A bulk exciton with Rashba coupling in both bands

In effective atomic units, H = ½p² + ½(σ_xp_y − σ_yp_x) − 0.2(τ_xp_y − τ_yp_x) − 1/r describes the relative motion at zero total momentum, with Pauli matrices σ and τ for the two carriers and no exchange. Enclose E, the second level with J_z = L_z + (σ_z + τ_z)/2 = 0, even parity under x → −x combined with σ_xτ_x and even parity in z, in the 3D continuum.

Bounds are rounded outwards (lower ones down, upper ones up). Gaps and percentages come from the printed numbers.

The mirror parity makes the two helicities equal, so the couplings add. Without the attraction, H₀ has in this sector the lowest band ½p² − √((0.3p_y)² + (0.3p_x)²). Its minimum is at |p| = 0.3, where the energy is E₀ = −0.3²/2 = −0.045. Below, a label (m, spin) stands for its normalized projection on the mirror sector, so that m = 0 with ↑↓ has the spinor (|↑↓⟩ + |↓↑⟩)/√2.

Giving 0.31p² to the attraction puts its second level in this sector, n = 2, at −0.125/0.62. Then the band of H₀ − 0.31p² starts at −0.3²/0.76 = −9/76. Together, E ≥ −0.3201.

To prove E ≥ ε, show that H − ε has at most one negative eigenvalue. For a share t of the kinetic energy, write H − ε = [t(p² + λ²)/2 − 1/r] + W. The bracket is diagonal in the Sturmians, which are Coulomb functions with the common exponent λ and ⟨1/r⟩ = 1. Its entries are tλn − 1, with n = radial nodes + ℓ + 1, so only the first few are negative. If W ≥ 0, then W ≥ WP(PWP)⁻¹PW for any projector P (Aronszajn), and with P on a few Sturmians that leaves a finite matrix.

Now P takes all Sturmians with n ≤ N. The upper bound is Rayleigh–Ritz's in the same shells, with its own λ, and both are checked in interval arithmetic.
N | functions | λ | t | lower | upper | gap/binding | seconds, given λ
2 | 3 | 0.7 | 0.56 | −0.240 | −0.125 | 0.77 | 0.008
3 | 6 | 0.65 | 0.52 | −0.205 | −0.1853 | 0.13 | 0.008
5 | 15 | 0.65 | 0.498 | −0.19503 | −0.19459 | 0.0029 | 0.01
7 | 28 | 0.65 | 0.497 | −0.1948523 | −0.1948464 | 3.9e-5 | 0.01
10 | 55 | 0.65 | 0.49 | −0.1948502942 | −0.1948502880 | 4.1e-8 | 0.01
The binding energy obeys 0.1498502880 ≤ E₀ − E ≤ 0.1498502942, and relative gaps use its lower end. The earlier lower bound falls short of the best upper one by 84% (shared kinetic energy).

Keeping only the lowest angular momenta, at N = 7 and the same λ, with t searched afresh:
max ℓ | its weight in ψ at N = 10 (uncertified) | lower | upper
0 | 0.64496 | −0.240 | −0.124
1 | 0.32430 | −0.2024 | −0.1897
2 | 0.02643 | −0.19566 | −0.19403
3 | 0.00396 | −0.194925 | −0.194774
4 | 3.2e-4 | −0.1948572 | −0.194838

The best Ritz function's moments (uncertified) are ⟨1/r⟩ ≈ 0.269, ⟨r⟩ ≈ 5.24, ⟨σ_xp_y − σ_yp_x⟩ ≈ −0.403, ⟨τ_xp_y − τ_yp_x⟩ ≈ −0.403 and ⟨σ·τ⟩ ≈ 1.00.

Other levels, bounded the same way:
sector | level | lower | upper | level − E ≥ | ≤
J_z = 0, odd mirror parity, even in z | 1 | −0.88872 | −0.88871 | −0.69387 | −0.69385
J_z = 1, even in z | 1 | −0.78888 | −0.78887 | −0.59403 | −0.59401
J_z = 2, even in z | 1 | −0.48964 | −0.48963 | −0.29479 | −0.29477
J_z = 0, even mirror parity, even in z | 1 | −0.58370 | −0.58369 | −0.38885 | −0.38883

Varying a factor on the coupling:
factor | E₀ | binding at least | at most
0.3 | −0.00405 | 0.12870 | 0.12871
0.7 | −0.02205 | 0.14031 | 0.14032
1 | −0.045 | 0.14985 | 0.14986
1.4 | −0.0882 | 0.16139 | 0.16140